Free energy of a mixed-spin Heisenberg cluster of four sites

Quantum spins a, c of size 3/2 and b, d of size 5/2 have H = ΣJ S·S′ = a·b + a·c + a·d + b·c + c·d. With ħ and Boltzmann's constant 1, bound F = −T ln Z at T = 5.

Bounds are rounded outwards (lower ones down, upper ones up), and the gaps between them come from the printed numbers.

There are 4² × 6² = 576 states. With X = S(S + 1) = 15/4 and 35/4, the means mₙ of Hⁿ over them are m₁ = 0, m₂ = ΣJ²XX′/3 = (4×(15/4)×(35/4) + (15/4)²)/3 = 775/16 and, with two triangles, abc and acd, m₃ = (2/3)ΣΠ(JX) − ΣJ³XX′/6 = (2/3)(2×7875/64) − (2325/16)/6 = 4475/32. Exact integer traces give the next ones as 5254855/768, 33952025/768.

Adding angular momenta, b·(a + c) ≥ −10 and (a·c + a·d + c·d) ≥ −31/4, so H ≥ −71/4. Parallel spins give the ceiling 69/4.

Z/576 is the mean over the spectrum of φ(x) = exp(−(1/5)x), whose derivatives alternate in sign. A Gauss, Radau or Lobatto rule replaces the spectrum by a few weighted nodes with the same first K moments. It fixes none, one or both of those two ends as nodes, and the others are the roots of an orthogonal polynomial. By Hermite's remainder it overestimates Z if it has a node at −71/4, and otherwise underestimates it.
K = 2: Radau gives (775/5816) φ(−71/4) + 0.8667 φ(775/284) ≈ 4.639 + 0.502, so F ≥ −39.967.
   Radau gives 0.8600 φ(−775/276) + (775/5536) φ(69/4) ≈ 1.5080 + 0.0044, so F ≤ −33.849.
K = 3: Lobatto gives 0.062536 φ(−71/4) + 0.84204 φ(−0.63652) + 0.09542 φ(69/4) ≈ 2.1771 + 0.9564 + 0.0030, so F ≥ −37.497.
   Gauss, from the roots of 496x² − 1432x − 24025, gives 0.60155 φ(−5.6643) + 0.39845 φ(8.5514) ≈ 1.8675 + 0.0720, so F ≤ −35.092.
K = 4: Radau, from the roots of x² − 7.6049x − 35.563, gives 0.031061 φ(−71/4) + 0.70596 φ(−3.270) + 0.26298 φ(10.88) ≈ 1.081 + 1.358 + 0.030, so F ≥ −36.300.
   Radau, from the roots of x² + 4.4246x − 27.906, gives 0.37802 φ(−7.9395) + 0.56264 φ(3.5149) + 0.05934 φ(69/4) ≈ 1.8498 + 0.2786 + 0.0019, so F ≤ −35.561.
K = 5: Lobatto, from the roots of x² − 0.02935x − 30.74, gives 0.016735 φ(−71/4) + 0.5173 φ(−5.530) + 0.4174 φ(5.559) + 0.04855 φ(69/4) ≈ 0.583 + 1.563 + 0.137 + 0.002, so F ≥ −35.913.
   Gauss, from the roots of x³ − 4.32038x² − 128.786x + 69.4249, gives 0.23443 φ(−9.6978) + 0.6215 φ(0.5308) + 0.1441 φ(13.49) ≈ 1.6306 + 0.5589 + 0.0097, so F ≤ −35.721.
K = 6: Radau, from the roots of x³ − 10.23931x² − 83.77359x + 279.9216, gives 0.010806 φ(−71/4) + 0.378745 φ(−7.10300) + 0.50678 φ(2.690) + 0.10367 φ(14.65) ≈ 0.3762 + 1.5679 + 0.2959 + 0.0055, so F ≥ −35.826.
   Radau, from the roots of x³ + 5.747x² − 84.24x − 211.5, gives 0.12735 φ(−11.480) + 0.5727 φ(−2.295) + 0.2600 φ(8.028) + 0.03991 φ(69/4) ≈ 1.2651 + 0.9063 + 0.0522 + 0.0013, so F ≤ −35.779.

Twenty traces took 0.1 s. Gaps are relative to −T ln 576 − F, which is 4.01 at the last row's midpoint, and K = 11 is skipped.
K | F ≥ | F ≤ | gap
6 | −35.826 | −35.779 | 1.2%
7 | −35.7986 | −35.7897 | 0.22%
8 | −35.7947 | −35.7930 | 0.042%
9 | −35.79372 | −35.79345 | 0.0067%
10 | −35.793600 | −35.793557 | 0.0011%
12 | −35.79357233 | −35.79357157 | 1.9×10⁻⁵%
For the lower bound at K = 6, the bond-by-bond floor −99/4 gives −35.875, and the floor −15.76 from a certified diagonalization gives −35.814.

The susceptibility has χT = tr M²e^(−H/T)/Z, with M = ΣSᶻ. The same rules bound that trace, on the spectrum weighted by M², and it is divided by the opposite bound on Z. The mean of M² over all states is ΣX/3 = 25/3, that of M²H is (2/9)ΣJXX′ = 775/24, and higher powers of H give 10475/18, 2305285/384, 241900525/2304, 2937355185/2048. With K = 12:
T | F ≥ | F ≤ | χT ≥ | χT ≤
20 | −128.275 | −128.274 | 6.933 | 6.934
10 | −65.757 | −65.756 | 5.909 | 5.910
5 | −35.794 | −35.793 | 4.596 | 4.597
5/2 | −22.754 | −22.753 | 3.298 | 3.301
5/4 | −18.24 | −18.14 | 2.20 | 2.66